⁶⁷Ni in the p3/2–f5/2–p1/2–g9/2 shell model with a contact force

⁶⁷Ni is modelled as eleven neutrons outside an inert ⁵⁶Ni core, in the finite basis of the orbits 1p3/2, 0f5/2, 1p1/2 and 0g9/2 at ε = 0, 0.8, 1.1 and 3.5 MeV. They interact only through the contact force −C b³ δ(r₁ − r₂), for oscillator orbitals of length b, with C = 60 MeV. Bound the ground-state energy E, the lowest of 51,610 levels.

Bounds are rounded outwards (lower ones down, upper ones up). Gaps come from the printed numbers, and each set of other percentages is rounded to sum to 100%, counting any unlisted rest.

Some diagonal elements of the interaction V, in MeV:
f5/2–f5/2, J = 0, 2, 4: −2.19, −0.50, −0.21
f5/2–p1/2, J = 2, 3: −0.49, 0
f5/2–g9/2, J = 2…7: 0, −0.16, 0, −0.34, 0, −0.89
p1/2–p1/2, J = 0: −1.08
p1/2–g9/2, J = 4, 5: 0, −0.35
g9/2–g9/2, J = 0, 2, 4, 6, 8: −2.87, −0.70, −0.36, −0.21, −0.12
Between J = 0 pairs in p3/2, f5/2, p1/2, g9/2, V ≈ [−2.16, −1.01, −1.53, −1.21; −1.01, −2.19, −0.71, −2.35; −1.53, −0.71, −1.08, −0.85; −1.21, −2.35, −0.85, −2.87].

Average over all determinants of (p3/2)⁴ (f5/2)⁶ (p1/2)¹. Pair counts times means of the unrounded V are 6·(−0.720) for p3/2–p3/2, 24·(−0.205) for p3/2–f5/2, 4·(−0.540) for p3/2–p1/2, 15·(−0.438) for f5/2–f5/2 and 6·(−0.205) for f5/2–p1/2. With Σε = 5.9, this centroid gives E ≤ −13.30.

H is the sum over 55 pairs of V + (ε₁ + ε₂)/10, whose lowest eigenvalues are at least −5.839 (J = 0⁺), −1.798 (J = 0⁺), −1.755 (J = 2⁺) and −0.760 (J = 2⁺). So E ≥ 55·(−5.839) ≥ −321.15. By Sasaki's bound one pair state holds at most (11 − 1)/2 = 5 pairs, so filling the multiplets gives E ≥ 5·(−5.839) + 5·(−1.798) + 25·(−1.755) + 20·(−0.760) ≥ −97.26.

Minimizing ⟨H⟩ over two-body density matrices that obey necessary conditions gives a lower bound. Coupled to good angular momentum, the matrix has 65 entries. D, Q and G require ⟨O†O⟩ ≥ 0 for O = aa, a†a† and a†a, and T1 and T2 require ⟨O†O + OO†⟩ ≥ 0 for a†a†a† and a†a†a, in blocks labelled by the rank and parity of O. Where a row's optimum clearly violates a block not yet imposed, one is named.
conditions | blocks, largest size | E ≥ | gap | violated eigenvalue | time
D | 13, 6 | −321.12 | 9927% | G(1⁺): −5.8 | 30 ms
DQ | 26, 6 | −317.69 | 9815% | G(1⁺): −4.5 | 40 ms
DG | 29, 9 | −19.61 | 106% | Q(0⁺): −0.071 | 80 ms
DQG | 42, 9 | −19.59 | 105% | T2(5/2⁻): −0.060 | 90 ms
+T1 | 63, 16 | −19.47 | 101% | T2(11/2⁺): −0.036 | 0.3 s
+T2 | 88, 50 | −19.03 | 87% | – | 2 s
From above, Hartree–Fock (0.1 s) gives −14.06 and diagonalization in the better parity sector (25,802 states, 1 s) gives −16.37. So −19.03 ≤ E ≤ −16.37 MeV, with the lower bound from the +T2 row, whose own certificate isn't printed. Gaps to that upper bound are shares of 3.07 MeV, the trial state's gain below the centroid.

In the trial state, the DQG certificate's squares make up its gap of 3.22 MeV (G 92%, D 8%, Q under 1%). Of its 16 G blocks, these matter most. Listed, from unrounded values, are the lowest eigenvalue at the DQ optimum, the MeV lost if the block is dropped, its squares' value in the trial state, and the main transitions in its leading square.
block | eigenvalue | loss | value | transitions
(1⁺) | −4.50 | 4.5 | 0.85 | 81% g9/2→g9/2, 14% p3/2→p3/2
(3⁺) | −4.50 | 0.47 | 0.67 | 94% g9/2→g9/2, 5% p3/2→p3/2
(2⁻) | −4.50 | 0.18 | 0.32 | 85% g9/2→f5/2, 15% f5/2→g9/2
(3⁻) | −4.50 | 0.13 | 0.22 | 60% g9/2→p3/2, 29% g9/2→f5/2, 6% p3/2→g9/2
(5⁻) | −4.50 | 0.077 | 0.14 | 53% g9/2→f5/2, 29% g9/2→p3/2, 8% f5/2→g9/2
(4⁻) | −4.50 | 0.043 | 0.20 | 49% g9/2→p1/2, 30% g9/2→f5/2, 10% g9/2→p3/2
(2⁺) | −4.50 | 0.010 | 0.24 | 38% p1/2→p3/2, 21% f5/2→p1/2, 17% p3/2→p1/2

The orbits' occupations (uncertified), and the number of pairs in the fullest J = 0 state, with I the total spin:
optimum | p3/2 | f5/2 | p1/2 | g9/2 | pairs | ⟨I²⟩
DQ | 2.00 | 3.00 | 1.00 | 5.00 | 55.00 | −1424.3
DQG | 3.55 | 4.41 | 1.63 | 1.41 | 2.18 | 0.0
+T1 | 3.58 | 4.37 | 1.64 | 1.41 | 2.20 | 0.0
+T2 | 3.56 | 4.40 | 1.61 | 1.43 | 2.21 | 0.2
Hartree–Fock | 4.00 | 5.00 | 2.00 | 0 | 1.00 | 8.8
diagonalization | 3.76 | 4.36 | 1.80 | 1.08 | 1.50 | 8.8
The +T2 optimum is still no state, as an odd number of nucleons has ⟨I²⟩ ≥ 3/4.

Neighbouring nuclei, with the same H, have these two lower bounds and upper bound:
nucleus | DQG | +T2 | E ≤
⁶⁵Ni | −16.53 | −16.19 | −13.70
⁶⁶Ni | −18.10 | −17.66 | −17.58
⁶⁷Ni | −19.59 | −19.03 | −16.37
⁶⁸Ni | −20.87 | −20.26 | −20.14
⁶⁹Ni | −21.59 | −21.13 | −18.63
Removing a neutron from ⁶⁷Ni changes E by −1.29 to 1.45 MeV. E(⁶⁶Ni) + E(⁶⁸Ni) − 2E(⁶⁷Ni) is between −5.18 and 0.34, which leaves its sign open.